Classical spins with off-diagonal and single-ion terms on the square lattice, with J₁, J₂, Γ₂ and A

The infinite square lattice consists of the integer points (x, y), with metric R² = x² + y². Each site has a classical unit vector S in three dimensions, and each pair of class 1 has the energy J₁ S·S′ and each pair of class 2 has the energy J₂ S·S′ − Γ₂ n_αn_β(S_αS′_β + S_βS′_α). For the separation (x, y) from S to S′, n is the shortest integer vector along (x, y, 0), and α, β are the axes on which n is not zero. Each site adds A S_z².

class | R² | example | pairs per site
1 | 1 | (0,0) to (1,0) | 2
2 | 2 | (0,0) to (1,1) | 2

Bound the ground-state energy per site, E₀, for (J₁, J₂, Γ₂, A) = (−4, −2, −1, 1), (−4, 3, 2, −1), (1, 2, 3, −3) and (−2, 2, 3, 3).

Decimal bounds are rounded outwards (lower ones down, upper ones up). Gaps come from the printed bounds.

The Luttinger–Tisza method relaxes |S| = 1 on every site to ⟨|S|²⟩ = 1 on average. The energy is then a quadratic form in Fourier modes, so E₀ ≥ min λ(k), where λ is the lowest eigenvalue of Λ = ½ Σ M e^(ik·r), summed over the separations r, with M the matrix of a bond S·MS′ (and twice the single-ion matrix at r = 0). Here k·r = ux + vy. The nonzero upper entries are
Λ(x,x) = Λ(y,y) = J₁(cos u + cos v) + 2J₂ cos u cos v
Λ(x,y) = 2Γ₂ sin u sin v
Λ(z,z) = J₁(cos u + cos v) + 2J₂ cos u cos v + A

Symmetric points of the zone, with some exact eigenvalues, are:
k₁ = (0°, 0°): 2J₁ + 2J₂ (×2), 2J₁ + 2J₂ + A
k₂ = (180°, 0°): −2J₂ (×2), A − 2J₂
k₃ = (180°, 180°): 2J₂ − 2J₁ (×2), 2J₂ + A − 2J₁

For (−4, −2, −1, 1), the largest singular value of M is 4 in class 1 and 3 in class 2, and the single-ion term is at least 0, so term by term E₀ ≥ −2·4 − 2·3 = −14.
In floating point, λ = −12, 4, 4 at the symmetric points. The least found is −12, at k₁. A grid of N steps along each reciprocal period misses at most B(2π/N)²/8, where B sums bounds on Λ's second derivatives in those phases. With B = 20, the grids N = 8, 64, 8192 (refined only where needed, in interval arithmetic) each have the least λ = −12, and so prove E₀ ≥ −13.6, −12.025, −12.0001.
Parallel spins along (1,0,0) have energies per site, coupling by coupling, of (−8, −4, 0, 0) and E = −12. So −12.0001 ≤ E₀ ≤ −12. Relative to the size of the upper bound, the gaps were 17% (terms) and 0.00083% (Luttinger–Tisza, all from the grid and rounding).

For (−4, 3, 2, −1), the largest singular value of M is 4 in class 1 and 5 in class 2, and the single-ion term is at least −1, so term by term E₀ ≥ −2·4 − 2·5 − 1 = −19.
Here λ = −3, −7, 13 at the symmetric points. The least found is −7, at k₂. With B = 28, the grids N = 8, 64, 8192 each have the least λ = −7, and so prove E₀ ≥ −9.2, −7.034, −7.0001.
Collinear spins with periods (1,0), (0,2), pointing along [0,0,−1] at (0,0); [0,0,1] at (0,1), have energies (0, −6, 0, −1) and E = −7. So −7.0001 ≤ E₀ ≤ −7. The gaps were 171% (terms) and 0.0014% (Luttinger–Tisza, all from the grid and rounding).

For (1, 2, 3, −3), the largest singular value of M is 1 in class 1 and 5 in class 2, and the single-ion term is at least −3, so term by term E₀ ≥ −2·1 − 2·5 − 3 = −15.
Here λ = 3, −7, −1 at the symmetric points. The least found is −7, at k₂. With B = 22, the grids N = 8, 64, 8192 each have the least λ = −7, and so prove E₀ ≥ −8.7, −7.027, −7.0001.
Collinear spins with periods (1,0), (0,2), pointing along [0,0,1] at (0,0); [0,0,−1] at (0,1), have energies (0, −4, 0, −3) and E = −7. So −7.0001 ≤ E₀ ≤ −7. The gaps were 114% (terms) and 0.0014% (Luttinger–Tisza, all from the grid and rounding).

For (−2, 2, 3, 3), the largest singular value of M is 2 in class 1 and 5 in class 2, and the single-ion term is at least 0, so term by term E₀ ≥ −2·2 − 2·5 = −14.
Here λ = 0, −4, 8 at the symmetric points. The least found is −32/5, at k = (78.5°, 78.5°). With B = 24, the grids N = 8, 64, 8192 have the least λ = −6, −6.3998, −6.4000, and so prove E₀ ≥ −7.9, −6.429, −6.4001. The eigenvector there is linearly polarized.
Coplanar spins, optimized in the 20-site cell with periods (4,0), (0,5) (directions not listed), have energies (−0.6180, 0, −5.7063, 0) and E ≤ −6.3243. So −6.4001 ≤ E₀ ≤ −6.3243. The gaps were 121% (terms) and 1.2% (Luttinger–Tisza).